Temple's bound with a proved gap for squaric acid in the Hubbard model

The molecule is C₄H₂O₄, with the SMILES O=C1C(O)=C(O)C1=O. Its eight heavy atoms, numbered in that order, have one π orbital each, and the eight bonds are 1–2–3–4, 5–6, 7–8, 2–7, 3–5 and 5–7. The Hamiltonian is H = −t Σ hᵢⱼ + Σ εᵢnᵢ + U Σ nᵢ↑nᵢ↓, where hᵢⱼ = Σσ (c†ᵢσ cⱼσ + h.c.) hops along a bond. Here t = 1 and U = 0.5, so energies are in units of t. The site energy εᵢ is −1 on oxygens 1 and 8, −2.25 on oxygens 4 and 6, and 0 elsewhere.

With 10 π electrons and total spin 0, this finite lattice model has 1,176 multiplets, with energies E₀ ≤ E₁ ≤ …. We bound E₀ from both sides, using only products of the Hamiltonian with vectors.

Bounds are rounded outwards: lower ones (including Temple's ρ) down, and upper ones (the mean energies) up. Differences and percentages come from the printed numbers.

Temple's inequality says that a state with mean energy m and variance σ² gives E₀ ≥ m − σ²/(ρ − m), provided that m < ρ ≤ E₁. It follows from ⟨(H − E₀)(H − ρ)⟩ ≥ 0. A Ritz value for E₁ is an upper bound, so it can't serve as ρ. But the repulsion is positive, so no level Eⱼ falls as U grows, with the site energies held fixed, and at U = 0 all are known. The Hückel levels are −3, −2.5607, −2.0760, −1.4570, −0.6943, 0.5030, 0.5203 and 2.2648. Listing their occupations from the lowest up, the free singlets begin:

level | occupations | energy
E₀ | 22222 | −19.5760
E₁ | 222211 | −18.3787
E₂ | 2222101 | −18.3614
E₃ | 222121 | −17.6160
E₄ | 2221201 | −17.5987
E₅ | 222202 | −17.1814

The free E₁ gives ρ = −18.379, but at U = 0.5 the best trial state has m = −17.79549748, which is above it. So start from E₅ ≥ −17.182 and raise U in steps, with the start and the steps planned from the numerical low spectrum up to the final U. Eⱼ ≥ x means that at most j levels lie below x, so finding i of them in a window under x leaves at most j − i below the window, there and at all larger U. Residuals verify each value to 10⁻⁴ (<0.01 s in all, without the planning).

U | known | eigenvalues found below that | conclusion
0.1 | E₅ ≥ −17.182 | −17.2502, −17.2707 | E₃ ≥ −17.271
0.3 | E₃ ≥ −17.271 | −17.3037, −17.3186 | E₁ ≥ −17.319

So ρ = −17.319 is valid at U = 0.5, whereas such a chain from E₃ is estimated to end near −17.67. The trial states are Lanczos vectors grown from the free ground singlet, which has Σ⟨nᵢ↑nᵢ↓⟩ = 2×0.652 + 2×0.136 + 2×0.149 + 2×0.879 = 3.632, and so m ≈ −19.5760 + 0.5×3.632. The tridiagonal matrix begins with −17.76, −12.89, −11.73, −10.64, −9.49 on its diagonal and 0.37, 2.33, 2.60, 3.19 beside it. Lehmann's bound is Temple's for the vector of the same Krylov space that makes it highest. Widths are shares of the 0.0365 that m gains in all.

Lanczos steps | m ≥ E₀ | σ² | ρ − m | Temple | width | Lehmann | width
0 | −17.759 | 0.135 | 0.440 | −18.07 | 852% | −18.07 | 852%
1 | −17.7872 | 0.0304 | 0.4682 | −17.853 | 180% | −17.840 | 145%
2 | −17.793 | 0.00828 | 0.474 | −17.811 | 49% | −17.807 | 38%
3 | −17.7948 | 0.00250 | 0.4758 | −17.8001 | 15% | −17.7985 | 10%
4 | −17.7952 | 0.00112 | 0.4762 | −17.7976 | 6.6% | −17.7966 | 3.8%
6 | −17.795448 | 0.000251 | 0.476448 | −17.79598 | 1.5% | −17.79570 | 0.69%
8 | −17.795491 | 0.000041 | 0.476491 | −17.795578 | 0.24% | −17.795537 | 0.13%
10 | −17.79549748 | 0.00000693 | 0.47649748 | −17.795513 | 0.043% | −17.795506 | 0.023%

Taking E₀ ≈ −17.79549748, after no steps the upper bound is off by 0.036 and Temple's by 0.27. The inequality allows the admixed states to sit at ρ, 0.476 above E₀, while their typical excitation energy σ²/(m − E₀) is 0.135/0.036 ≈ 3.8. The numerical E₁ ≈ −16.627 in place of ρ would narrow Temple's last bracket by a factor of 2.45. Temple's last bound is −17.795513, and Lehmann's best gives −17.795506 ≤ E₀ ≤ −17.79549748. This singlet is nondegenerate, with the next at least 0.47649748 higher.